Consistent marginals for the spin-½ Heisenberg chain with a Dzyaloshinskii–Moriya term

Each site n ∈ ℤ has a spin Sₙ of length ½ (ħ = 1), and

H = Σₙ [Sₙ·Sₙ₊₁ + 0.5 (SᶻₙSˣₙ₊₁ − SˣₙSᶻₙ₊₁)].

Bound the ground-state energy per site, e, by requiring a cluster's density matrix to look translation invariant.

Gaps and percentages come from the printed, rounded numbers, unless stated otherwise.

On S₁…S₄, sharing each term equally among its copies gives

K = (1/3) (S₁·S₂ + S₂·S₃ + S₃·S₄) + (1/6) (Sᶻ₁Sˣ₂ − Sˣ₁Sᶻ₂ + Sᶻ₂Sˣ₃ − Sˣ₂Sᶻ₃ + Sᶻ₃Sˣ₄ − Sˣ₃Sᶻ₄),

whose translates add up to H. The lowest of the 16 levels of K is −0.58121. The lowest is a root of 144λ³ + 36λ² − 26λ + 1. So e ≥ −0.5813 (bounds are verified and rounded outwards). Averaged over translations, the true state has the same reduced density matrix (marginal) on S₁S₂S₃ and S₂S₃S₄, and minimizing ⟨K⟩ under that condition raises the bound to −0.5396. To see what matters, each row below requires one more operator to have the same mean on all its copies in the cluster. Each was picked for its gain and simplicity, from up to 13 tried at that step.

operator | copies' means in the previous optimal density matrix | e ≥ | part of the full gain so far
SʸₙSʸₙ₊₁ | −0.23, −0.08, −0.23 | −0.5396 | 100%

The multipliers of these conditions add terms that cancel between translates. Rounded, they give the certificate

K′ = 0.35 S₁·S₂ + 0.3 S₂·S₃ + 0.35 S₃·S₄ + 0.15 (Sᶻ₁Sˣ₂ − Sˣ₁Sᶻ₂) + 0.2 (Sᶻ₂Sˣ₃ − Sˣ₂Sᶻ₃) + 0.15 (Sᶻ₃Sˣ₄ − Sˣ₃Sᶻ₄) − 0.25 Sʸ₁Sʸ₂ + 0.5 Sʸ₂Sʸ₃ − 0.25 Sʸ₃Sʸ₄.

The lowest of the 16 levels of K′ is −0.5423. The lowest is a root of 400λ³ + 100λ² − 80λ − 9. So e ≥ −0.5423. The last row's −0.5396 uses the multipliers before rounding, in a separate certificate.

On S₁…S₅, equal shares give −0.5202, and equal marginals on S₁…S₄ and S₂…S₅ give −0.5042.

operator | copies' means in the previous optimal density matrix | e ≥ | part of the full gain so far | lost if only this row is dropped (from unrounded values)
SʸₙSʸₙ₊₁ | −0.190, −0.123, −0.123, −0.190 | −0.5070 | 83% | under 0.1%
Sₙ·Sₙ₊₁ | −0.448, −0.424, −0.424, −0.448 | −0.5061 | 88% | 17%
SᶻₙSˣₙ₊₁ − SˣₙSᶻₙ₊₁ | −0.165, −0.123, −0.123, −0.165 | −0.5042 | 100% | 12%

Rounded, the multipliers of these conditions give

K″ = 0.16 S₁·S₂ + 0.34 S₂·S₃ + 0.34 S₃·S₄ + 0.16 S₄·S₅ + 0.08 (Sᶻ₁Sˣ₂ − Sˣ₁Sᶻ₂) + 0.17 (Sᶻ₂Sˣ₃ − Sˣ₂Sᶻ₃) + 0.17 (Sᶻ₃Sˣ₄ − Sˣ₃Sᶻ₄) + 0.08 (Sᶻ₄Sˣ₅ − Sˣ₄Sᶻ₅).

The multiplier of SʸₙSʸₙ₊₁ rounds to zero. The lowest of the 32 levels of K″ is −0.50424. So e ≥ −0.5043. The last row's −0.5042 uses the multipliers before rounding, in a separate certificate.

Matrix-product states of bond dimension χ give e ≤ −0.430 (χ = 2), −0.475 (χ = 4), −0.477 (χ = 8) and −0.478 (χ = 16 to 32). The best product state found has −0.280, so the correlation energy is about 0.198. The table's three lower bounds impose no condition, equal means for the terms of H, and equal marginals. The gap from the third to −0.478 is given relative to the correlation energy.

cluster | states | no condition | terms of H | marginals | gap | time
S₁S₂ | 4 | −0.810 | −0.810 | −0.810 | 168% | 0.01 s
S₁S₂S₃ | 8 | −0.5396 | −0.5396 | −0.5396 | 31% | 0.01 s
S₁…S₄ | 16 | −0.5813 | −0.5396 | −0.5396 | 31% | 0.01 s
S₁…S₅ | 32 | −0.5202 | −0.5042 | −0.5042 | 13% | 0.02 s
S₁…S₆ | 64 | −0.539 | −0.5042 | −0.5042 | 13% | 0.1 s
S₁…S₇ | 128 | −0.511 | −0.493 | −0.493 | 7.6% | 2 s

Hence −0.493 ≤ e ≤ −0.478. The lower bound comes from the marginals on S₁…S₇, by a separate certificate that is not printed. On S₁…S₇, operators outside H add nothing to the digits of −0.493.

uncertified mean | optimum on 4 spins | on 7 | trial state
Sₙ·Sₙ₊₁ | −0.464 | −0.424 | −0.411
SᶻₙSˣₙ₊₁ − SˣₙSᶻₙ₊₁ | −0.151 | −0.138 | −0.134
SʸₙSʸₙ₊₁ | −0.163 | −0.147 | −0.143

The optimum has entropy under 0.01 bits on S₁…S₄ but 1.00 on S₁S₂S₃, a drop that no translation-invariant state can have. On S₁…S₇ the drop is 0.34 bits.

With coefficient g on O = SᶻₙSˣₙ₊₁ − SˣₙSᶻₙ₊₁, equal marginals within S₁…S₆ and freshly optimized trial states with χ ≤ 16 give:

g | e ≥ | e ≤ | product state | gap | ⟨O⟩ at the optimum | in the trial state
0.25 | −0.477 | −0.452 | −0.258 | 13% | −0.076 | −0.072
0.5 | −0.5042 | −0.478 | −0.280 | 13% | −0.141 | −0.134
0.75 | −0.547 | −0.518 | −0.312 | 14% | −0.191 | −0.182
1 | −0.599 | −0.568 | −0.354 | 14% | −0.228 | −0.217
1.5 | −0.725 | −0.688 | −0.451 | 16% | −0.272 | −0.259